Positive kernels for the spin-1 chain with Ising couplings 1/r³, a transverse field and short-range Ising bonds

Each site n ∈ ℤ has a spin Sₙ of length 1 (ħ = 1), and

H = Σₙ Σᵣ J(r) SˣₙSˣₙ₊ᵣ + Σₙ [−Sᶻₙ − 1.5 SˣₙSˣₙ₊₁],

with J(r) = 1/r³ for every r ≥ 1. Bound the ground-state energy per site, e, with no cut-off on the range.

Bounds are rounded outwards (lower ones down, upper ones up), and each term of a lower bound is rounded down. Gaps and percentages come from the printed numbers.

For a block of ℓ adjacent spins with total spin T, let Q(ℓ) = (Tˣ)² ≥ 0. Summed over positions, it holds each pair at distance r < ℓ with weight 2(ℓ − r), and each (Sˣₙ)² with weight ℓ. Since J = 1, 1/8, 1/27, 1/64, 1/125, 1/216, … is convex, the numbers a(ℓ) = [J(ℓ − 1) − 2J(ℓ) + J(ℓ + 1)]/2 are positive: a(4) ≈ 0.00689, a(5) ≈ 0.00213, a(6) ≈ 0.000828, a(7) ≈ 0.000376, …. Per site, the sum of a(ℓ)Q(ℓ) over ℓ ≥ 4 is ½G(0) (Sˣₙ)² + Σᵣ G(r) SˣₙSˣₙ₊ᵣ, where G equals J for r ≥ 3 and continues inwards along a straight line, G(2) = 101/1728, G(1) = 23/288 and G(0) = 175/1728. G is called a positive kernel because this operator is nonnegative.

Taking that operator out of H leaves J − G = 265/288 at r = 1 and 115/1728 at r = 2, the short-range terms, and the self-energy −(175/3456) (Sˣₙ)². This is the sum of the translates of

K = −(167/576) (Sˣ₁Sˣ₂ + Sˣ₂Sˣ₃) + (115/1728) Sˣ₁Sˣ₃ − (1/3) (Sᶻ₁ + Sᶻ₂ + Sᶻ₃) − (175/10368) [(Sˣ₁)² + (Sˣ₂)² + (Sˣ₃)²],

and so at least K's lowest level per site. The sectors of K begin at −1.0978 for even parity of the number of steps down from all spins up and −0.962 for odd. So e ≥ −1.0978.

A matrix-product state of bond dimension 24, with blocks of over 49 spins bounded piecewise by Cauchy–Schwarz, gives e ≤ −1.0317. It has ⟨Q(4)⟩ = 2.89, ⟨Q(5)⟩ = 3.59, ⟨Q(6)⟩ = 4.28, ⟨Q(7)⟩ = 4.95 and ⟨Q(12)⟩ = 8.34. Its Σ a(ℓ)⟨Q(ℓ)⟩ over 4 ≤ ℓ ≤ 49 is 0.0363, which is 55% of the gap from −1.0317 down to −1.0978.

Using only blocks with ℓ ≥ 6 gives G(0), …, G(4) ≈ 0.0249, 0.0215, 0.0181, 0.0147, 0.01137, so J − G ≈ 0.9785, 0.1069, 0.0223, 0.0043. Sharing each remaining term unevenly among its copies on five spins gives

K = −0.09 Sˣ₁Sˣ₂ − 0.18 Sˣ₂Sˣ₃ − 0.1615 Sˣ₃Sˣ₄ − 0.09 Sˣ₄Sˣ₅ + 0.04 Sˣ₁Sˣ₃ + 0.0369 Sˣ₂Sˣ₄ + 0.03 Sˣ₃Sˣ₅ + 0.01115 Sˣ₁Sˣ₄ + 0.01115 Sˣ₂Sˣ₅ + 0.0043 Sˣ₁Sˣ₅ − 0.03 Sᶻ₁ − 0.34 Sᶻ₂ − 0.29 Sᶻ₃ − 0.32 Sᶻ₄ − 0.02 Sᶻ₅ + 0.01 (Sˣ₁)² − 0.02 (Sˣ₂)² + 0.0076 (Sˣ₃)² − 0.02 (Sˣ₄)² + 0.01 (Sˣ₅)².

The sectors of K begin at −1.0435 for even parity and −1.028 for odd. So e ≥ −1.0435 − 0.0002 (rounding of the couplings) = −1.0437.

Below, couplings that fit in a cluster are bounded by minimizing over density matrices with equal left and right marginals. The longer ones are each set to their least value, −J(r), or absorbed in a kernel that equals J at those distances. It is the straight line, or an optimized one that may hold any squares of weighted sums of 25 adjacent spins. A gap is the distance to −1.0317 as a fraction of |e| ≈ 1.0317.

spins | ΣJ beyond the cluster | bond by bond | gap | straight line | gap | optimized | gap | its time
3 | 0.077 | −1.117 | 8.3% | −1.078 | 4.5% | −1.059 | 2.6% | 0.05 s
4 | 0.040 | −1.078 | 4.5% | −1.053 | 2.1% | −1.046 | 1.4% | 0.09 s
5 | 0.024 | −1.059 | 2.6% | −1.043 | 1.1% | −1.0384 | 0.65% | 2 s

Altogether −1.0384 ≤ e ≤ −1.0317. The lower bound comes from the table's optimized entry for five spins, by a separate certificate that is not printed. On five spins the optimized kernel leaves a gap of 0.0067, 4.1 times smaller than the 0.0273 from bounding far bonds one by one. The kernels there, and the uncertified means of SˣₙSˣₙ₊ᵣ, are:

r | J | straight-line G | optimized G | mean with the optimized G | in the trial state
0 | – | 0.0249 | 0.0145 | – | –
1 | 1.0 | 0.0215 | 0.0086 | 0.142 | 0.127
2 | 0.13 | 0.0181 | 0.0063 | 0.020 | 0.001
3 | 0.037 | 0.0147 | 0.0054 | −0.035 | −0.027
4 | 0.016 | 0.0114 | 0.0056 | −0.137 | −0.021